Weighted clusters for the spin-1 bilinear-biquadratic model on the line graph of the simple cubic lattice, J = (1, 1), b = 0.8

Spins 1 sit on the infinite line graph of the simple cubic lattice (a site on each of its bonds, with two sites joined if those bonds meet). Its 3D cell has three sites (A1 to A3), and A2(0,1,0) is A2 shifted by (0,1,0) cells. Each cell's 15 bonds form two symmetry classes:
class 1, J₁ = 1: A1–A2, A1–A2(0,1,0), A1–A2(0,0,1), A1–A2(0,1,1), A1–A3, A1–A3(1,0,0), A1–A3(0,1,0), A1–A3(1,1,0), A2–A3, A2–A3(1,0,0), A2–A3(0,0,−1), A2–A3(1,0,−1) (making a connected net)
class 2, J₂ = 1: A1–A1(0,1,0), A2–A2(0,0,1), A3–A3(1,0,0) (making chains)
H = Σ J [Sᵢ·Sⱼ + b (Sᵢ·Sⱼ)²] counts each bond once, with b = 0.8 and ħ = 1. Bound the ground-state energy per site, e.

Bounds are rounded outwards (lower ones down, upper ones up), and a tiny safety margin can shift even round values. Gaps and percentages come from the printed numbers.

Let c₁, c₂ be the means of ⟨S·S⟩ over each class and q₁, q₂ those of ⟨(S·S)²⟩ over each class. Then e = 4c₁ + c₂ + 3.2 q₁ + 0.8 q₂. One bond has S·S = −2, −1, 1 at total spin 0, 1, 2, with levels 1.2, −0.2, 1.8. Term by term, e ≥ −5 × 0.2 = −1.0000.

Any state bounds e from above. These repeat a unit along the given cell vectors, perhaps with commuting or disjoint gates on top, so that interval arithmetic can evaluate them on the infinite lattice.
optimized unit | repeated by | e ≤
six unentangled spins | (1,1,0) (1,0,1) (0,1,1) | 4.6 + 10⁻⁶
two 6-site clusters | (1,0,1) (1,0,−1) (0,2,0) | 4.0667
two 6-site clusters joined by four 3-site gates | (1,1,−2) (1,0,1) (0,1,1) | 4.0667

For Anderson's cluster bound, spread one cell's total couplings, 12 for c₁, 3 for c₂, 9.6 for q₁ and 2.4 for q₂, over the matching terms in a cluster, to make an operator W. Averaged over its symmetry copies, ⟨W⟩ = 3e in the ground state, so e ≥ λ/3 for its lowest eigenvalue λ. The weights can be tuned, and other terms added with weights that cancel over equivalent places, since neither changes that average. These are six of 41 clusters tried with tuned weights, each the best trade-off of bound and simplicity in its size range, except V, picked as a weaker contrast:
I, a tetrahedron: A1, A2, A3, A1(0,−1,0)
II, a 5-site simplex: A1, A2, A3, A1(0,−1,0), A3(1,0,0)
III, A1 with six of its ten neighbours: A1, A2, A3, A3(1,0,0), A2(0,0,1), A1(0,−1,0), A2(0,1,0)
IV, a tetrahedron with four of its 22 neighbours: A1, A2, A1(0,−1,0), A2(0,0,1), A3, A3(1,0,0), A1(0,0,−1), A1(0,−1,−1)
V, a tetrahedron with two of its 22 neighbours and two further sites: A1, A2, A1(0,−1,0), A2(0,0,1), A3, A3(1,0,0), A3(−1,0,0), A3(2,0,0)
VI, a 6-site simplex with four of its 30 neighbours: A1, A2, A3, A1(0,−1,0), A2(0,0,1), A3(1,0,0), A1(0,0,−1), A3(0,0,−1), A1(0,−1,−1), A3(1,0,−1)

The table has certified lower bounds on e, with the number of free weights in brackets. The gap is from a row's best bound to the best trial state's energy, relative to 1.2666, that state's depth below the infinite-temperature energy 16/3.
cluster | sites | bonds by class | equal weights | tuned weights | added pair terms | added four-site terms | gap | seconds
I | 4 | 5+1 | 2.0399 | 2.0399 (2) | none free | none free | 160% | <0.1
II | 5 | 8+2 | 2.7999 | 2.7999 (2) | none free | none free | 100% | 0.2
III | 7 | 13+3 | 2.8003 | 2.8531 (20) | none free | 2.8650 (43) | 95% | 2
IV | 8 | 14+4 | 2.6001 | 2.9307 (16) | none free | 2.9544 (34) | 88% | 5
V | 8 | 12+5 | 2.4646 | 2.7999 (6) | none free | 2.7999 (10) | 100% | 0.8
VI | 10 | 20+5 | 2.9877 | 3.1514 (12) | none free | not run | 72% | 17
On VI, tuned weights close 15% of the gap from 2.9877 and added pair terms none. The 7 sites of III beat the 8 of V by 0.0651.

Number the sites of VI from 1 to 10. Each row's terms share its weight evenly.
for | terms | equal weight | mean in a ground state of that W | tuned weight
c₁ | 1–2, 2–3, 2–4, 2–6 | 2.4 | −0.376 | 3.996
c₁ | 1–3, 1–6, 3–4, 4–6 | 2.4 | −0.405 | 0.976
c₁ | 1–5, 3–5, 4–5, 5–6 | 2.4 | −0.422 | 0.933
c₁ | 2–7, 2–8, 2–9, 2–10 | 2.4 | −0.145 | 4.27
c₁ | 7–8, 7–10, 8–9, 9–10 | 2.4 | −0.556 | 1.825
c₂ | 1–4, 3–6 | 1.2 | −0.345 | 0.482
c₂ | 2–5 | 0.6 | −0.277 | 1.606
c₂ | 7–9, 8–10 | 1.2 | −0.389 | 0.912
q₁ | 1–2, 2–3, 2–4, 2–6 | 1.92 | 1.219 | 2.993
q₁ | 1–3, 1–6, 3–4, 4–6 | 1.92 | 1.198 | 0.645
q₁ | 1–5, 3–5, 4–5, 5–6 | 1.92 | 1.193 | 0.563
q₁ | 2–7, 2–8, 2–9, 2–10 | 1.92 | 1.312 | 3.944
q₁ | 7–8, 7–10, 8–9, 9–10 | 1.92 | 1.148 | 1.455
q₂ | 1–4, 3–6 | 0.96 | 1.218 | 0.353
q₂ | 2–5 | 0.48 | 1.249 | 1.319
q₂ | 7–9, 8–10 | 0.96 | 1.204 | 0.728
Equal weights let c₁ be −0.556 on 7–8 but −0.145 on the equivalent 2–7. Tuning gives these two terms the weights 0.46 and 1.1, and both means become −0.221 in a mixture of the tuned W's lowest states. For total Sᶻ = 1, 2, 3, 4, 5, W's lowest levels are 9.4539, 9.4539, 9.4539, 9.4545, 10.0750, and no other sector goes below the least of them. With these rounded weights, interval Cholesky factorization proves W ≥ 9.4538, so e ≥ 3.1512. The table's 3.1514 comes from a separate certificate, with the weights tuned to seven decimals.

The best lower bound is the table's entry for VI with tuned weights, whose certificate isn't printed. So 3.1514 ≤ e ≤ 4.0667, which is 0.5333 to 1.4486 below the unentangled state's 4.6.
uncertified mean | optimum of cluster VI | best trial state | difference × coefficient in e
c₁ | −0.2207 | −0.2312 | −0.0420
c₂ | −0.8756 | −0.0753 | 0.8003
q₁ | 1.2740 | 1.2563 | −0.0566
q₂ | 1.0413 | 1.3082 | 0.2135
The last column adds up to 0.9152, which differs from cluster VI's gap of 0.9153 owing to rounding.

Retuning cluster IV, without added terms, at other values of b gives these bounds, beside its uncertified means:
b | e ≥ | c₁ | c₂ | q₁ | q₂
0.2 | −0.7076 | −0.25 | −0.91 | 1.27 | 1.01
0.4 | 0.5092 | −0.25 | −0.91 | 1.26 | 1.02
0.6 | 1.7213 | −0.25 | −0.91 | 1.26 | 1.03
1 | 4.1386 | −0.25 | −0.91 | 1.25 | 1.03
1.2 | 5.3448 | −0.24 | −0.91 | 1.25 | 1.03
1.6 | 7.7552 | −0.24 | −0.91 | 1.25 | 1.03
Used as a trial state at another b, the original ground state has energy e + (4q₁ + q₂)(b − 0.8), which can't be below that row's bound. Since e ≤ 4.0667, b = 0.2 gives 4q₁ + q₂ ≤ (−0.7076 − 4.0667)/(−0.6) ≤ 7.958.